Two-sided bounds on the ionization energies of trimethylamine

Trimethylamine, C₃H₉N, has the SMILES CN(C)C, whose order numbers its heavy atoms. The conformer taken has these (x, y, z) in Å and their images under x → −x: C1 (1.20, 0.04, −0.69), N2 (0, 0.47, 0), C4 (0, 0.04, 1.39), H on C1 (1.20, 0.43, −1.72), H on C1 (2.09, 0.43, −0.18), H on C1 (1.30, −1.06, −0.75), H on C4 (0, −1.06, 1.50), H on C4 (0.89, 0.43, 1.90). Ĥ is the Coulomb Hamiltonian of 8 electrons (26 more are frozen) in 7 orbitals: 5a″² 6a″² 10a′² 11a′² of Hartree–Fock (RHF) in cc-pVDZ, and the span of their 3 most occupied MP2 natural virtuals. Its rounded integrals define a finite-basis problem, not the continuum one. Energies are in eV, with totals counted from E(RHF) = −173.282 Eh. The Fock levels are 5a″ −13.93 (49% on H), 6a″ −13.57 (35% on H), 10a′ −13.50 (35% on H), 11a′ −9.50 (69% on N2), 12a′ 18.70 (44% on N2), 7a″ 18.71 (44% on N2) and 13a′ 23.68. Percentages are uncertified weights of orbitals on atoms (all H together) and, below, of vectors in excitations i → a of the RHF determinant (only the largest are listed).

ψ is the lowest of 254 ¹A′ states (in Cs). Bound the vertical ionization energies I₁ ≤ I₂ ≤ …, counted within each symmetry, to ²A′ and ²A″ states of C₃H₉N⁺ in the same orbitals, with trial spaces of up to n + 1 holes and n particles (1h, 2h1p, …) and sharp floors under higher levels. Bounds are rounded outwards. Widths are taken from the printed bounds; other table entries, intermediate steps and diagnostics use unrounded values.

As exceptions, the intervals for I + ε and comparisons between bounds come from the printed numbers. In the tables, the Ritz value θ₁ is an upper bound, and so is rounded up.

A converged Temple bound fixes ψ's energy at −0.5358. Counted from there, Ritz values θ_j are upper bounds on I_j. Let W be the Gram matrix of their residuals, with W₁₁ = σ₁². Let β_m be level m + 1, rounded down after an untimed diagonalization and proved by a Cholesky factorization, so that I_(m+1) ≥ β_m. If θ_m < β_m, the eigenvalues of the m×m matrix θ_j δ_jk − W_jk/√((β_m − θ_j)(β_m − θ_k)) are lower bounds on I₁ to I_m (Lehmann; Temple for m = 1).

²A′ has 392 states, beginning with 97% 11a′ hole, 98% 10a′ hole, 97% 11a′² → 12a′ and 44% 10a′ 11a′ → 12a′, and β₁ = 13.39, β₂ = 26.43 and β₃ = 28.89. The bare 11a′ hole has θ = 9.496 + 0.536, and 63% of its variance is from 2h1p terms; its largest part is 37% 11a′² → 13a′. At 2h1p, θ₁ = 9.200, θ₂ = 13.815, W₁₁ = 10.97, W₂₂ = 21.72 and |W₁₂| = 0.02563. Temple gives I₁ ≥ 9.200 − 10.97/(13.39 − 9.200) ≈ 6.58. For m = 2 the diagonal is 9.200 − 10.97/17.230 = 8.56 and 13.815 − 21.72/12.615 = 12.09, and the coupling 0.02563/√(17.230×12.615) = 0.00174, so I₁ ≥ 8.56 and I₂ ≥ 12.09.
space | size | ms | θ₁ | σ₁ | I₁ ≥ (m = 1) | I₁ ≥ (m = 2) | I₁ ≥ (m = 3) | I₂ without β₁
1h | 2 | 0.9 | 10.04 | 5.94 | −0.46 | 7.88 | – | [11.74, 14.04]
2h1p | 26 | 1 | 9.21 | 3.31 | 6.58 | 8.56 | 8.64 | [12.37, 13.82]
3h2p | 122 | 2 | 8.987 | 0.664 | 8.886 | 8.961 | 8.964 | [13.384, 13.403]
4h3p | 270 | 6 | 8.9817 | 0.299 | 8.9613 | 8.9764 | 8.9771 | [13.389, 13.401]
5h4p | 366 | 11 | 8.9808 | 0.00326 | 8.9807 | 8.9807 | 8.9807 | [13.3988, 13.3990]
At 1h, m = 2 is 4.9 times as tight as Temple.

²A″ has 392 states, beginning with 98% 6a″ hole, 99% 5a″ hole, 97% 11a′² → 7a″ and 46% 5a″ 11a′ → 12a′, and β₁ = 13.86, β₂ = 26.49 and β₃ = 28.92. The bare 6a″ hole has θ = 13.570 + 0.536, and 20% of its variance is from 2h1p terms; its largest part is 30% 6a″ 11a′² → 13a′². At 3h2p, Temple gives I₁ ≥ 13.470 − 0.5259²/(13.86 − 13.470) ≈ 12.76.
space | size | ms | θ₁ | σ₁ | I₁ ≥ (m = 1) | I₁ ≥ (m = 2) | I₁ ≥ (m = 3) | I₂ without β₁
1h | 2 | 0.8 | 14.11 | 5.35 | – | 11.79 | – | [11.92, 14.47]
2h1p | 26 | 0.9 | 13.89 | 4.70 | – | 12.03 | 12.41 | [12.43, 14.40]
3h2p | 122 | 2 | 13.471 | 0.526 | 12.760 | 13.448 | 13.452 | [13.823, 13.870]
4h3p | 270 | 6 | 13.469 | 0.420 | 13.017 | 13.455 | 13.457 | [13.845, 13.866]
5h4p | 366 | 11 | 13.4669 | 0.0298 | 13.4645 | 13.4667 | 13.4667 | [13.8618, 13.8626]
At 4h3p, m = 3 is 38 times as tight as Temple.

The best bounds, including those from β, compare with Koopmans' theorem (ε is the Fock level, as rounded) as follows, for the distinct tabulated levels enclosed to within 2 eV:
state | largest part | I | width/I | Koopmans' −ε | I + ε
1 ²A′ | 97% 11a′ hole | [8.9807, 8.9808] | 0.0011% | 9.50 | [−0.5193, −0.5192]
2 ²A′ | 98% 10a′ hole | [13.3988, 13.3990] | 0.0015% | 13.50 | [−0.1012, −0.1010]
1 ²A″ | 98% 6a″ hole | [13.4667, 13.4669] | 0.0015% | 13.57 | [−0.1033, −0.1031]
2 ²A″ | 99% 5a″ hole | [13.8618, 13.8626] | 0.0058% | 13.93 | [−0.0682, −0.0674]